Completing the square for a sum of exponentials

(a) A particle in three dimensions has H = −∇² + V with V = −8e^(−r) + 2e^(−2r) (ħ²/2m = 1). E₀ is its lowest energy. Bound E₀ from below by factorizing H, and from above by a trial state.
(b) As in (a), with V = −8e^(−r) + 10e^(−2r).

Bounds are rounded outwards (lower ones down, upper ones up). Gaps, and the percentages by which bounds miss, come from the rounded numbers as printed.

(a) The ground state has no node, so work among s states. On u = rψ, with u(0) = 0, H acts as −u″ + Vu. Put z = 1 − e^(−r) ∈ (0, 1), so that z′ = 1 − z and V = −6 + 4z + 2z².

For real W(r), integrating ‖u′ + Wu‖² by parts gives H = A†A + U, with A = d/dr + W and U = V + W′ − W² (it is enough to treat u that vanish near r = 0). As A†A ≥ 0, E₀ ≥ inf U, and a number lies under U if the difference can be written with no negative term.

With W = a/z, U = −(a² + a)/z² + a/z − 6 + 4z + 2z², and inf U is largest near a = −0.309. For W = −1/(2z),
  W′ = 1/(2z²) − 1/(2z) and W² = 1/(4z²)
  U = 1/(4z²) − 1/(2z) − 6 + 4z + 2z²
  z²(U + 31/8) = 1/4 − z/2 − 17z²/8 + 4z³ + 2z⁴ = (z − 3/8)²(55/32 + 11z/2 + 2z²) + 17/2048 + z/64 ≥ 0
so E₀ ≥ −31/8 = −3.875.

With W = a/z + bz, U = −(a² + a)/z² + a/z − 2ab + b − 6 + (4 − b)z + (2 − b²)z², and inf U is largest near a = −0.756 and b = 1.92. For W = 19z/10 − 3/(4z),
  W′ = 3/(4z²) − 3/(4z) + 19/10 − 19z/10 and W² = 9/(16z²) − 57/20 + 361z²/100
  U = 3/(16z²) − 3/(4z) − 5/4 + 21z/10 − 161z²/100
  z²(U + 7/5) = 3/16 − 3z/4 + 3z²/20 + 21z³/10 − 161z⁴/100 = (z − 5/12)²[(1 − z)(511/600 + 161z/100) + 1007/4800] + 89/27648 + 5z/1728 ≥ 0
so E₀ ≥ −7/5 = −1.4.

Upper bound. The mean energy of any trial state is at least E₀. The state u = z e^(−ar) has ⟨zⁿ⁺¹⟩/⟨zⁿ⟩ = (n + 3)/(2a + n + 3), and kinetic energy a(a + 1). So ⟨H⟩ = a(a + 1) − 6 + 12/(2a + 3) + 12/((a + 2)(2a + 3)), which has a minimum near a = 0.624, and a = 1/2 gives E₀ ≤ 3/4 − 6 + 3 + 6/5 = −21/20 = −1.05.

A more flexible state does better. Take u = (1 + 5z/2)φ with φ = z e^(−9r/10), so that u′/φ = 1/z + 31/10 − 29z/4. Averaging over the normalized φ², ⟨zⁿ⁺¹⟩/⟨zⁿ⟩ = 5(n + 3)/(5n + 24), so ⟨1/z²⟩ = 133/25, ⟨1/z⟩ = 19/10, ⟨z⟩ = 5/8, ⟨z²⟩ = 25/58, ⟨z³⟩ = 625/1972 and ⟨z⁴⟩ = 3125/12818. Then
  norm = ⟨1 + 5z + 25z²/4⟩ = 1 + 25/8 + 625/232 = 791/116
  kinetic = ⟨1/z² + 31/(5z) − 489/100 − 899z/20 + 841z²/16⟩ = 133/25 + 589/50 − 489/100 − 899/32 + 725/32 = 2709/400
  potential = ⟨−6 − 26z − 31z²/2 + 35z³ + 25z⁴/2⟩ = −6 − 65/4 − 775/116 + 21875/1972 + 78125/25636 = −94794/6409
and E₀ ≤ (2709/400 − 94794/6409)/(791/116) < −1.1758.

So −1.4000 ≤ E₀ ≤ −1.1758, a gap of 19% of the binding energy. Numerically (uncertified) E₀ ≈ −1.18168. On the same scale the lower bounds −3.8750 and −1.4000 miss it by 228% and 18%, and the upper bounds −1.0500 and −1.1758 by 11% and 0.50%. In the numerical state, and for the last W, ⟨A†A⟩ makes up 17% of E₀ + 7/5 and ⟨U + 7/5⟩ the other 83%.

(b) Put z = 1 − e^(−r) ∈ (0, 1), so that z′ = 1 − z and V = 2 − 12z + 10z².

With W = az², U = 2 + (2a − 12)z + (10 − 2a)z² − a²z⁴, and inf U is largest near a = 0.926. For W = z²,
  W′ = 2z − 2z² and W² = z⁴
  U = 2 − 10z + 8z² − z⁴
  U + 4/3 = 10/3 − 10z + 8z² − z⁴ = (z − 2/3)²[(1 − z)(7/3 + z) + 29/18] + (49/18)(z − 16/21)² ≥ 0
so E₀ ≥ −4/3 > −1.334.

With W = a/z + bz², U = −(a² + a)/z² + a/z + 2 + (−2ab + 2b − 12)z + (10 − 2b)z² − b²z⁴, and inf U is largest near a = −0.725 and b = 1.47. For W = 3z²/2 − 3/(4z),
  W′ = 3/(4z²) − 3/(4z) + 3z − 3z² and W² = 9/(16z²) − 9z/4 + 9z⁴/4
  U = 3/(16z²) − 3/(4z) + 2 − 27z/4 + 7z² − 9z⁴/4
  z²(U + 9/16) = 3/16 − 3z/4 + 41z²/16 − 27z³/4 + 7z⁴ − 9z⁶/4 = (1 − z)[(27/64)(z − 2/3)² + z²(z − 1/2)²(47/48 + 9z/4) + (169/48)z²(z − 8/13)²] ≥ 0
so E₀ ≥ −9/16 > −0.563.

Upper bound. The state u = z e^(−ar) has ⟨zⁿ⁺¹⟩/⟨zⁿ⟩ = (n + 3)/(2a + n + 3), and kinetic energy a(a + 1). So ⟨H⟩ = a(a + 1) + 2 − 36/(2a + 3) + 60/((a + 2)(2a + 3)), which has a minimum near a = 0.303, and a = 1/3 gives E₀ ≤ 4/9 + 2 − 108/11 + 540/77 = −250/693 < −0.360.

A more flexible state does better. Take u = (1 + 9z/2)φ with φ = z e^(−r/2), so that u′/φ = 1/z + 15/2 − 45z/4. Averaging over the normalized φ², ⟨zⁿ⁺¹⟩/⟨zⁿ⟩ = (n + 3)/(n + 4), so ⟨1/z²⟩ = 3, ⟨1/z⟩ = 3/2, ⟨z⟩ = 3/4, ⟨z²⟩ = 3/5, ⟨z³⟩ = 1/2 and ⟨z⁴⟩ = 3/7. Then
  norm = ⟨1 + 9z + 81z²/4⟩ = 1 + 27/4 + 243/20 = 199/10
  kinetic = ⟨1/z² + 15/z + 135/4 − 675z/4 + 2025z²/16⟩ = 3 + 45/2 + 135/4 − 2025/16 + 1215/16 = 69/8
  potential = ⟨2 + 6z − 115z²/2 − 153z³ + 405z⁴/2⟩ = 2 + 9/2 − 69/2 − 153/2 + 1215/14 = −124/7
and E₀ ≤ (69/8 − 124/7)/(199/10) = −2545/5572 < −0.456.

So −0.563 ≤ E₀ ≤ −0.456, a gap of 23% of the binding energy. Numerically (uncertified) E₀ ≈ −0.4714. On the same scale the lower bounds −1.334 and −0.563 miss it by 183% and 19%, and the upper bounds −0.360 and −0.456 by 24% and 3.3%. In the numerical state, and for the last W, ⟨A†A⟩ makes up 12% of E₀ + 9/16 and ⟨U + 9/16⟩ the other 88%.